Beyond T2 with three-electron density matrices: 1H-1,2,3-triazole (C₂H₃N₃) with C2–H2 at 1.8 Å, (6e, 6o)

The model geometry is planar Cs, with these bond lengths in Å: C1–C2 1.37; C1–N3 1.35; C2–N1 1.35; N1–N2 1.33; N2–N3 1.27; C1–H1 1.07; C2–H2 1.07; N1–H3 1.01. Angles: N1–C2–C1 104°, N3–C1–C2 108°, H2–C2–C1 133°, H1–C1–C2 130°, H3–N1–C2 129°. From there C2–H2 is set to 1.8 Å, the pieces moving rigidly. H is the Coulomb Hamiltonian of 6 electrons in the 6 natural orbitals of a ¹A′ CASSCF/6-31G solution, with 15 inner orbitals (14 a′, 1 a″) kept full. This finite model is defined by its integrals in double precision, and its lower bounds say nothing about the continuum.

Orbitals (Cs labels; main atomic weights):
1 (a″): π(C1–C2, C1–N3); C1 2p 46%, N3 2p 35%
2 (a″): π(C1–C2, N2–N3); N2 2p 42%, C2 2p 29%
3 (a′): σ(C2–H2); H2 1s 46%, C2 2p 38%
4 (a′): σ*(C2–H2); H2 1s 54%, C2 2p 29%
5 (a″): π*(C–N, N–N); N2 2p 37%, C2 2p 23%, N3 2p 20%
6 (a″): π*(C1–C2, C1–N3); C1 2p 44%, N3 2p 25%, C2 2p 24%

The determinant Φ with occupations |222000⟩ lies at −240.4939 hartree. E is H's lowest singlet eigenvalue, in millihartree (mEh) from there, and −E will be called the correlation energy. How much of the gap that the two-electron conditions leave do the four three-electron conditions close, and which of them matter?

Energy bounds are rounded outwards (lower ones down, upper ones up). The gaps and percentages that follow come from the printed numbers.

⟨H⟩ is linear in the one- and two-electron density matrices (the moments), so its minimum under conditions that every state obeys is a lower bound, here certified in interval arithmetic. The minimizing moments are called the optimum. With annihilators a, occupations n = a†a and their total N, ⟨B†B⟩ ≥ 0 for any linear combination B of monomials aa (D), a†a† (Q) or a†a (G). For aaa (T1) or a†aa (T2), the three-electron terms cancel in ⟨B†B + BB†⟩ ≥ 0. The moments are spin-invariant, and obey the sum rules ⟨X(N − 6)⟩ = ⟨XS_z⟩ = 0 for X = 1 or a†a.

Full CI (95 ¹A′ functions) gives a state Ψ with the leading weights |222000⟩ 0.854, |220200⟩ 0.060, |202020⟩ 0.028, |112011⟩ 0.024, |022002⟩ 0.012, |211110⟩ 0.0036. Ψ proves E ≤ −110.6010 and is numerically exact, so a lower bound's gap to that is its own slack. With two-electron moments alone:
conditions | E ≥ | gap | gap over −E | seconds
DQG | −119.33 | 8.729 | 7.9% | 0.09
DQG+T1 | −112.248 | 1.647 | 1.5% | 0.2
DQG+T1+T2 | −110.861 | 0.260 | 0.24% | 0.7

T1 and T2 each ask only that a sum of two squares be positive. With three-electron moments as further unknowns, each square can be held positive alone: ⟨B†B⟩ ≥ 0 for B of type aaa (D3) and a†a†a† (Q3), which add up to T1, and a†aa (E3) and a†a†a (F3), which add up to T2. The sum rules, now also with X = a†a†aa, tie the 20 electron triples to the 15 pairs. The unknowns grow from 204 to 1,579, and the new conditions are matrices of these sizes, by spatial symmetry.
operators | a′ | a″
D3, Q3, spin 1/2 | 34 | 36
D3, Q3, spin 3/2 | 12 | 8
E3, F3, spin 1/2 | 104 | 112
E3, F3, spin 3/2 | 46 | 44

Each line below adds some of them to DQG+T1+T2. An eigenvalue is the least value of a condition's mean square over B with coefficients of norm 1, and the last column has those below −10⁻⁵ of the conditions left out, at the optimum found. That optimum is uncertified. Its three-electron moments do not enter ⟨H⟩ and need not be unique, so one violated inequality can sometimes be mended at no cost, even where the whole condition cannot.
added | E ≥ | gap over −E | share of the DQG+T1+T2 gap closed | seconds | eigenvalues
D3 and Q3 | −110.850 | 0.23% | 4.2% | 4.3 | E3 −0.0030, F3 −0.0029
E3 | −110.6226 | 0.020% | 92% | 6.1 | D3 −0.00001, Q3 −0.00038, F3 −0.00048
F3 | −110.6251 | 0.022% | 91% | 5.9 | D3 −0.00050, Q3 −0.00001, E3 −0.00065
E3 and F3 | −110.6062 | 0.0047% | 98% | 6.9 | –
all four | −110.6059 | 0.0044% | 98% | 7.4 | –

With D3 and Q3, the optimum violates E3, for example on orbitals 3 [σ(C2–H2)], 4 [σ*(C2–H2)] and 6 [π*(C1–C2, C1–N3)]. Take B₁ = a†₄↓a₆↑a₃↑ and B₂ = a†₃↓a₆↑a₄↑.
rounded mean of | Ψ | optimum
B₁†B₁ = n₃↑(1−n₄↓)n₆↑ = n₃↑n₆↑ − n₃↑n₄↓n₆↑ | 0.02960 | 0.02985
B₂†B₂ = (1−n₃↓)n₄↑n₆↑ | 0.00230 | 0.00173
B₁†B₂ = −n₆↑a†₃↑a†₃↓a₄↓a₄↑ | 0.00818 | 0.00799
In the last column the cross term's size exceeds the Cauchy–Schwarz limit √(0.02985×0.00173) = 0.00719. For B = B₁ − 3B₂, ⟨B†B⟩ = 0.02985 + 9×0.00173 − 6×0.00799 = −0.00252, against 0.00122 in Ψ. T2 lets this pass, because the optimum's ⟨BB†⟩ is about 6.7, which makes up for it. Imposing this 2×2 block alone gains next to nothing.

With F3, the optimum violates E3, for example on orbitals 2 [π(C1–C2, N2–N3)], 3 [σ(C2–H2)], 4 [σ*(C2–H2)], 5 [π*(C–N, N–N)] and 6 [π*(C1–C2, C1–N3)]. Take B₁ = n₂↓a₂↑, B₂ = a†₆↓a₃↓a₃↑, B₃ = a†₆↓a₄↓a₄↑ and B₄ = a†₂↓a₅↓a₅↑.
rounded mean of | Ψ | optimum
B₁†B₁ = n₂↑n₂↓ | 0.930826 | 0.930735
B₂†B₂ = n₃↑n₃↓(1−n₆↓) | 0.896092 | 0.896036
B₃†B₃ = n₄↑n₄↓(1−n₆↓) | 0.063360 | 0.063374
B₄†B₄ = (1−n₂↓)n₅↑n₅↓ | 0.032003 | 0.031991
B₁†B₂ = n₂↓a†₂↑a†₆↓a₃↓a₃↑ | −0.000011 | −0.000016
B₁†B₃ = n₂↓a†₂↑a†₆↓a₄↓a₄↑ | −0.000017 | −0.000004
B₁†B₄ = a†₂↑a†₂↓a₂↓a†₂↓a₅↓a₅↑ = a†₂↑a†₂↓a₅↓a₅↑ | −0.170681 | −0.170650
B₂†B₃ = (1−n₆↓)a†₃↑a†₃↓a₄↓a₄↑ | −0.238113 | −0.238129
B₂†B₄ = a†₃↑a†₃↓a₆↓a†₂↓a₅↓a₅↑ = −a†₂↓a†₃↑a†₃↓a₆↓a₅↓a₅↑ | −0.000548 | −0.000519
B₃†B₄ = a†₄↑a†₄↓a₆↓a†₂↓a₅↓a₅↑ = −a†₂↓a†₄↑a†₄↓a₆↓a₅↓a₅↑ | 0.000159 | −0.000184
For B = 2B₁ + 7B₂ + 26B₃ + 11B₄, the last column gives ⟨B†B⟩ = 4×0.930735 + 49×0.896036 + 676×0.063374 + 121×0.031991 − 28×0.000016 − 104×0.000004 − 44×0.170650 − 364×0.238129 − 154×0.000519 − 572×0.000184 = −0.033155, against 0.156919 in Ψ. T2 lets this pass, because the optimum's ⟨BB†⟩ is about 130, which makes up for it. Imposing this 4×4 block alone gains next to nothing.

The optima can be compared with Ψ. In this selection, n with no arrow counts both spins, and S is an orbital's spin.
rounded mean of | Ψ | all four | DQG+T1+T2 | DQG
n₁ | 1.937 | 1.937 | 1.937 | 1.924
n₂ | 1.895 | 1.895 | 1.895 | 1.887
n₃ | 1.860 | 1.860 | 1.860 | 1.854
n₄ | 0.140 | 0.140 | 0.140 | 0.150
n₅ | 0.099 | 0.099 | 0.100 | 0.109
n₆ | 0.068 | 0.068 | 0.068 | 0.076
a†₄↑a†₄↓a₃↓a₃↑ | −0.246 | −0.246 | −0.246 | −0.251
a†₅↑a†₅↓a₂↓a₂↑ | −0.171 | −0.171 | −0.171 | −0.173
a†₆↑a†₆↓a₁↓a₁↑ | −0.116 | −0.116 | −0.116 | −0.138
S₁·S₂ | −0.015 | −0.015 | −0.015 | −0.011
S₅·S₆ | −0.014 | −0.014 | −0.014 | −0.009

So −110.6059 ≤ E ≤ −110.6010. The three-electron conditions divide the gap by about 0.260/0.0049 = 53, for 11 times the run time.